A ±J spin glass on the square lattice, repeating every 25 sites

The infinite square lattice consists of the integer points (x, y), with metric R² = x² + y². Spins σ = ±1 have H = −Σ J σσ′, with bonds on the pairs at R² = 1. The couplings have periods (5,0) and (0,5). Counting x from 0 along each row, the rows y = 0 to 4 of a cell are abcde, fghij, klmno, pqrst, uvwxy. Two letters name a bond, which may cross into the next cell. Unless listed, J = 1.

Sample 1: J = −1 on ae, au, bc, ch, cw, de, di, ej, ey, fg, fj, gh, hi, ij, jo, lm, lq, mn, mr, no, ot, pu, qr, qv, rw, uv, xy.
Sample 2: J = −1 on cd, di, ey, fj, gl, jo, pq, ty, xy.
Sample 3: J = −1 on cd, ch, fg, kl, lm, wx.
Sample 4: J = −1 on bc, ch, cw, de, di, ej, gh, hm, lq, mr, ot, pt, qr, qv, st, ty, uv.

Bound each sample's ground-state energy per cell, E₀, over all configurations of the infinite lattice.

Per cell, E = −S + 2W, where S is the sum of the strengths |J|, and W is that sum over the broken (positive) terms. A loop with a negative product of J is frustrated: it must break a bond. If such loops are weighted so that those through each term add to at most its strength, their total weight is at most W. Those tried here repeat no letter, and loops must close in the infinite lattice.

Sample 1 has S = 50. Its shortest candidates have 4 terms (abgf, aejf, aeyu, bchg, cdih, cdxw, deyx, fglk, ijon, klqp, kotp, pqvu, ptyu, qrwv, rsxw, styx), and the best weights give W ≥ 17/2. Breaking ch, ij, qv, wx, xy in every cell and ae, af, fg, kl, kp, pt, uy in 1/2 of the cells would pay for these, but gives dejoni no break. Allowing up to 6, 8 terms (40, 124 candidates) gives 53/6, 9.
The certificate puts weight 1/2 on abgf, aejf, aeyu, bchg, cdih, cdxw, deyx, fglk, ijon, klqp, kotp, pqvu, ptyu, qrwv, rsxw, styx, dejfkoni, hijotsrm. So E₀ ≥ −50 + 2·9 = −32.
Setting σ = +1 only on c, d, h, j, m, p, q, t, u, y breaks ae, ch, dx, fg, kp, no, pu, rw, st, so W = 9 and E₀ = −32. The shortest loops proved 94% of W. A ground state can break terms with spare strength only at zero density, and here these are ab, au, bc, bv, cw, gh, gl, hm, lm, lq, mn, mr, ns, qr, uv, vw.

Sample 2 has S = 50. Its shortest candidates have 4 terms (aejf, aeyu, cdxw, deji, fglk, ghml, ijon, klqp, pqvu, ptyu), and the best weights give W ≥ 6. Breaking ae, cd, gl, ij, kp, pu in every cell would pay for these, but gives chidxw no break. Allowing up to 6, 8 terms (34, 122 candidates) gives 19/3, 7.
The certificate puts weight 1 on aejf, ghml, ijon, klqp, ptyu, bcdxsrqv, chideyxw. So E₀ ≥ −50 + 2·7 = −36.
Setting σ = +1 only on d, e, j breaks ae, dx, gl, ij, pq, ty, xy, so W = 7 and E₀ = −36. The shortest loops proved 86% of W. Strength is spare on ab, au, bg, fg, fk, ko, mn, mr, ns, ot, rw, st, uv, vw.

Sample 3 has S = 50. Its shortest candidates have 4 terms (abgf, bchg, ghml, klqp, lmrq, rsxw), and the best weights give W ≥ 4. Breaking bg, kl, lm, rs in every cell would pay for these, but gives fglqpk no break. Allowing up to 6, 8 terms (22, 88 candidates) gives 13/3, 5.
The certificate puts weight 1 on abgf, ghml, klqp, bcdxsrqv, mnstyxwr. So E₀ ≥ −50 + 2·5 = −40.
Setting σ = +1 only on a, b, c, f, k, p, u, v, w, and reversing all spins with each step of (5,0), breaks bg, lm, pq, qv, rw, so W = 5 and E₀ = −40. The shortest loops proved 80% of W. Strength is spare on ae, au, ch, cw, de, di, ej, ey, fj, fk, hi, ij, in, jo, ko, no, ot, pt, pu, uv, uy, vw.

Sample 4 has S = 50. Its shortest candidates have 4 terms (abvu, aejf, bchg, cdxw, deji, deyx, hinm, klqp, lmrq, mnsr), and the best weights give W ≥ 6.
The certificate puts weight 1 on abvu, aejf, bchg, deyx, hinm, lmrq. So E₀ ≥ −50 + 2·6 = −38.
Setting σ = +1 only on e, h, i, j, n, o, r, s, v, w, x, y, and reversing all spins with each step of (5,0), breaks bc, bv, dx, ej, lq, mn, so W = 6 and E₀ = −38.

All this took 0.5 s, with the cell's loops already listed.